Dicke model of 50 qubits with a direct dipole coupling

N = 50 qubits with Pauli matrices X, Y, Z couple to an untruncated mode through q = a + a† and y = ΣXᵢ/√N. In units of a's quantum,
H = a†a + 2ΣZᵢ + 0.6qy + 0.25y².
Enclose the ground energy E over all spin sectors, and ⟨q²⟩.

Bounds and percentage ranges are rounded outwards (lower ends down, upper ends up), and product states' energies are rounded up. Gaps and percentage errors come from the printed numbers.

With |A|² = A†A, a†a = |a − a†|²/4 + q²/4 − 1/2, so the commuting coordinates x = (q, y) have the potential xᵀKx/4, with K = [1, 1.2; 1.2, 1]. The qubits' splitting is Δ = 4. If their total spin were an oscillator (Holstein–Primakoff), the squared frequencies would be the eigenvalues of diag(1, 4)(K + diag(0, 4)), so z² − 21z + 14.24 = 0 and z ≈ 0.702, 20.3. The unrounded roots estimate E as (Σ√z − 5)/2 − 100 ≈ −99.82852172. A product state with ⟨X⟩ = 0, and each mode in its best Gaussian state, gives E ≤ −99.750000. Ritz's method on 3321 permutation-symmetric states about it gives E ≤ −99.828483, a gain of C ≈ 0.0785.

From below, subtract |A|²/4 for one operator A on each mode and each qubit, as if the ground state were a Gaussian in x.
For a: A = (a − a†) + 0.89q + 0.23y. Its commutator leaves (0.89 − 1)/2 = −0.055.
For a qubit: A = −icY + 2(X − y/√50) + (0.45q + 2.22y)/√50. Its own X has the weight 2 + (2.22 − 2)/50 = 2.0044, so c = 4/2.0044 ≈ 1.99560966 makes the commutator supply 2Z. In the sum over the group, Σ(X − y/√N)² = N − y² and its cross terms cancel, so the group costs 50(c² + 2²)/4 ≤ 99.780724.
Let W's rows be the linear forms in x that end each A. What is left of K is
K + diag(0, 2²) − WᵀW = [0.0054, −0.0037; −0.0037, 0.0187].
That is positive semidefinite, with the nonzero pivots 0.0054, 0.016, so E ≥ −0.055 − 99.780724 = −99.835724.

With more digits, and with parts of W left out:
restriction | lower bound | gap/C | time
no x in the mode's A (adiabatic) | −100.264 | 5.5 | 10 ms
W diagonal | −100.487 | 8.4 | 10 ms
no q in the qubits' A | −100.114 | 3.6 | 10 ms
no y in the mode's A | −99.843 | 0.18 | 20 ms
no restriction | −99.828521 | 4.8e-4 | 20 ms
The oscillator estimate is too low by 9.1e-4% to 0.050% of C.

Re-optimized squares give H + 0.01q² ≥ −99.816883 and H − 0.01q² ≥ −99.84049. Subtracting E ≤ −99.828483 and dividing shows 1.16 ≤ ⟨q²⟩ ≤ 1.2007 in the ground state, where a's vacuum has 1.

With one thing changed, and C taken afresh in each row:
change | product state's ⟨X⟩ | its energy | oscillator estimate | E | gap/C
mode–qubit couplings × 0.25 | 0 | −99.7500000 | −99.7676289 | [−99.7674224, −99.7674175] | 2.8e-4
× 0.5 | 0 | −99.7500000 | −99.7789587 | [−99.7787905, −99.7787824] | 2.8e-4
× 0.75 | 0 | −99.750000 | −99.798713 | [−99.798612, −99.798595] | 3.5e-4
× 1.5 | 0 | −99.75000 | −99.93550 | [−99.93588, −99.93555] | 0.0018
× 2 | 0.547 | −101.340 | unstable | [−101.780, −101.562] | 0.98
each N × 4 | 0 | −399.750000 | −399.828522 | [−399.828532, −399.828512] | 2.5e-4
each N × 20 | 0 | −1999.750000 | −1999.828522 | [−1999.828541, −1999.828519] | 2.8e-4